Is there a bond in the 6hφ state of BeLi⁶⁺?

An electron in ℝ³ has H = −½Δ − 4/r_A − 3/r_B in atomic units, with A and B fixed R apart. In ξ = (r_A+r_B)/R and η = (r_B−r_A)/R, the level that becomes 6h in the united atom, 6hφ, has axial angular momentum m = 3, no node in ξ and 2 nodes in η. With its energy E(R), does W = E + 12/R have a well, or dip under its limit at infinite R?

Bounds are rounded outwards (lower ones down, upper ones up), with distances after "good to" rounded up. The percentage and the limit on t come from the printed numbers, and are rounded down.

4fφ, 5gφ and 6hφ never cross, so at large R they end at −1/2 (n = 4 on A), −8/25 (n = 5 on A) and −9/32 (n = 4 on B), 6hφ with parabolic numbers n₁ = 0, n₂ = 0. There W ≈ −9/32 + 8/R + 160/(3R³) (uncertified), which repels at long range through the charges 4 and 2 of the fragments.

With E = −2p²/R², 2r_Ar_B(H−E) is the sum of X = −∂(ξ²−1)∂ + 9/(ξ²−1) + p²(ξ²−1) − 7Rξ on ξ > 1 and Y = −∂(1−η²)∂ + 9/(1−η²) + p²(1−η²) − Rη on |η| < 1. X's lowest eigenvalue α and Y's third β grow with p and cancel at the level, so 6hφ lies above a trial energy exactly when α + β > 0 there. On Laguerre and Legendre series, X and Y are diagonal plus a sum of squares. Dropping the squares beyond a cut gives exact floors under α and β, and zeroing the coefficients beyond it gives ceilings. At R = 120, cuts at N Laguerre and L Legendre terms give:
N | L | W ≥ | W ≤ | above −9/32?
2 | 14 | −0.7757 | −0.1598 | undecided
2 | 16 | −0.5809 | −0.1865 | undecided
2 | 18 | −0.3968 | −0.2072 | undecided
2 | 20 | −0.3114 | −0.2129 | undecided
2 | 23 | −0.2162 | −0.2143 | yes
2 | 26 | −0.2148 | −0.2145 | yes

By the virial theorem the product RE falls as R grows, with slope −⟨−½Δ⟩. So a floor under E at R keeps W ≥ −9/32 inwards as far as (RE + 12)/(−9/32). From R = 120:
E(120) ≥ −0.315, so RW ≥ 120×(−0.315) + 12 = −25.8, good to 92.
E(92) ≥ −0.325, so RW ≥ 92×(−0.325) + 12 = −17.9, good to 64.
E(64) ≥ −0.344, so RW ≥ 64×(−0.344) + 12 = −10.016, good to 36.
E(36) ≥ −0.392, so RW ≥ 36×(−0.392) + 12 = −2.112, good to 8.
E(8) ≥ −0.639, so RW ≥ 8×(−0.639) + 12 = 6.888, which isn't negative.
These 5 steps (60 ms) prove W ≥ −9/32 for all R ≤ 120. They exclude neither a well above −9/32 nor one beyond 120. The 8/R alone would allow steps of 8/(9/32) ≈ 28.4; the first is 28, and the shortest but the last 28.

At R = 120, E ≤ −0.31455 lies at least 0.0333 under −9/32, which is at least 33.3% of the repulsion 12/120. Multiplying both charges by t and dividing R by t multiplies E by t² and the repulsion by t³, so 6hφ would dip under its limit for t < 0.333.